The hyperfine ground state of a metal ion with 21 nuclei

A spin 1, S₁, has H = Σ A S₁·I (model values, MHz) with 1 × ⁵¹V (I = 7/2, A = 50), 4 × ¹⁹F (I = 1/2, A = 12), 2 × ¹H (I = 1/2, A = 8), 4 × ¹⁴N (I = 1, A = 6), 6 × ³¹P (I = 1/2, A = 4), 2 × ³¹P (I = 1/2, A = −5), 1 × ³¹P (I = 1/2, A = −10) and 1 × ¹⁹F (I = 1/2, A = −15). Bound the lowest energy E₀.

Bounds are rounded outwards (lower ones down, upper ones up), term by term in the sums for δ and for the coupled state. Errors come from the printed bounds.

E₀ is at least the sum of the minima of H's parts, and for spins a ≤ b a dot product lies between −a(b+1) and ab. Nucleus by nucleus, E₀ ≥ −50×1×(7/2 + 1) − 4×12×(1/2)×(1 + 1) − 2×8×(1/2)×(1 + 1) − 4×6×1×(1 + 1) − 6×4×(1/2)×(1 + 1) − 2×5×1×(1/2) − 10×1×(1/2) − 15×1×(1/2) = −378.5.

Call the groups' total spins S₂ to S₉. A star of bonds has no sign problem, so by Perron–Frobenius the ground state has each at its largest size, K = 7/2 for S₂, 4×1/2 = 2 for S₃, 2×1/2 = 1 for S₄, 4×1 = 4 for S₅, 6×1/2 = 3 for S₆, 2×1/2 = 1 for S₇, 1/2 for S₈ and 1/2 for S₉. Lieb–Mattis gives its total spin, S = |7/2 + 2 + 1 + 4 + 3 − 1 − 1/2 − 1/2 − 1| = 21/2. The collinear state gives E₀ ≤ −1×(50×7/2 + 12×2 + 8×1 + 6×4 + 4×3 + 5×1 + 10×1/2 + 15×1/2) = −260.5, and group by group E₀ ≥ −50×1×(7/2 + 1) − 12×1×(2 + 1) − 8×1×(1 + 1) − 6×1×(4 + 1) − 4×1×(3 + 1) − 5×1×1 − 10×1×(1/2) − 15×1×(1/2) = −340.5.

Slice the couplings into nested layers, each with one coupling to a sum of spins S(…):
  38 S₁·S₂ ≥ −38×1×(7/2 + 1) = −171
  4 S₁·S(2,3) ≥ −4×1×(11/2 + 1) = −26
  2 S₁·S(2,3,4) ≥ −2×1×(13/2 + 1) = −15
  2 S₁·S(2,3,4,5) ≥ −2×1×(21/2 + 1) = −23
  4 S₁·S(2…6) ≥ −4×1×(27/2 + 1) = −58
  −5 S₁·S₇ ≥ −5×1×1 = −5
  −10 S₁·S₈ ≥ −10×1×(1/2) = −5
  −15 S₁·S₉ ≥ −15×1×(1/2) = −7.5
So E₀ ≥ −310.5.

The negative couplings give at least −17.5, and the positive ones can be treated better. Split S₁ into 2 spins 1/2, and minimize each alone. For spin 1/2 and A > 0 the ground state has every group up and the central spin down, mixed with single flip-flops. Its energy is −ΣAK/2 − δ, where the secular equation reads δ = Σ A²K/(2ΣAK + 2δ − A). Here 2ΣAK = 486 and A²K = 50²×7/2 = 8750, 12²×2 = 288, 8²×1 = 64, 6²×4 = 144, 4²×3 = 48. The right side falls with δ, so upper and lower bounds alternate, starting from half the largest A:
  δ ≤ 25 gives δ ≥ 8750/486 + 288/524 + 64/528 + 144/530 + 48/532 ≥ 18 + 0.54 + 0.12 + 0.27 + 0.09 = 19.02
  δ ≥ 19.02 gives δ ≤ 8750/474.04 + 288/512.04 + 64/516.04 + 144/518.04 + 48/520.04 ≤ 18.46 + 0.57 + 0.13 + 0.28 + 0.1 = 19.54
  δ ≤ 19.54 gives δ ≥ 8750/475.08 + 288/513.08 + 64/517.08 + 144/519.08 + 48/521.08 ≥ 18.417 + 0.561 + 0.123 + 0.277 + 0.092 = 19.47
  δ ≥ 19.47 gives δ ≤ 8750/474.94 + 288/512.94 + 64/516.94 + 144/518.94 + 48/520.94 ≤ 18.424 + 0.562 + 0.124 + 0.278 + 0.093 = 19.481
So E₀ ≥ −17.5 − 2×(486/4 + 19.481) = −299.462.

From above, couple spins of sizes a and b to c (a ⊗ b → c), step by step. In a coupled state Sᵢ acts as gᵢS(X) (projection theorem), with g = 1 at first. Joining X to Y adds the energy G times the product S(X)·S(Y), where G = Σ A gᵢgⱼ over the bonds between them:
  Align S(3,5) to 6: g = 1/3 for spin 2 and 2/3 for spin 4.
  S₁ with S₂, 1 ⊗ 7/2 → 5/2: product (8.75 − 2 − 15.75)/2 = −4.5, G = 50, energy −225; g scales by (2 − 4.5)/8.75 = −2/7 and 9/7.
  S(1,2) with S(3,5), 5/2 ⊗ 6 → 17/2: product (80.75 − 8.75 − 42)/2 = 15, G = 12×(−2/7)×(1/3) + 6×(−2/7)×(2/3) = −16/7, energy −240/7; g scales by (8.75 + 15)/80.75 = 5/17 and 12/17.
  S(1,2,3,5) with S₉, 17/2 ⊗ 1/2 → 8: product (72 − 80.75 − 0.75)/2 = −4.75, G = −15×(−10/119) = 150/119, energy −1425/238; g scales by (80.75 − 4.75)/72 = 19/18 and −1/18.
  S(1,2,3,5,9) with S₄, 8 ⊗ 1 → 9: product (90 − 72 − 2)/2 = 8, G = 8×(−95/1071) = −760/1071, energy < −5.676; g scales by (72 + 8)/90 = 8/9 and 1/9.
  S(1…5,9) with S₈, 9 ⊗ 1/2 → 17/2: product (80.75 − 90 − 0.75)/2 = −5, G = −10×(−760/9639) = 7600/9639, energy < −3.942; g scales by (90 − 5)/80.75 = 20/19 and −1/19.
  S(1…5,8,9) with S₆, 17/2 ⊗ 3 → 23/2: product (143.75 − 80.75 − 12)/2 = 25.5, G = 4×(−800/9639) = −3200/9639, energy −1600/189; g scales by (80.75 + 25.5)/143.75 = 17/23 and 6/23.
  S(1…6,8,9) with S₇, 23/2 ⊗ 1 → 21/2: product (120.75 − 143.75 − 2)/2 = −12.5, G = −5×(−800/13041) > 0.30672, energy < −3.834.
So E₀ ≤ −225 − 240/7 − 1425/238 − 5.676 − 3.942 − 1600/189 − 3.834 < −287.19, with S = 21/2.

Diagonalizing 1611 states certifies −297.67 ≤ E₀ ≤ −297.66 MHz. Measured from the upper end, and relative to the 37.16 that it gains below the collinear state, the errors are 218% for nuclei, 115% for groups, 35% for layers, 4.8% for δ and 28% for the coupled state. At total Sᶻ = 21/2, ⟨Sᶻ⟩ ≈ −0.829 for S₁, 3.252 for S₂, 1.959 for S₃, 0.986 for S₄, 3.957 for S₅, 2.980 for S₆, −0.908 for S₇, −0.450 for S₈ and −0.447 for S₉.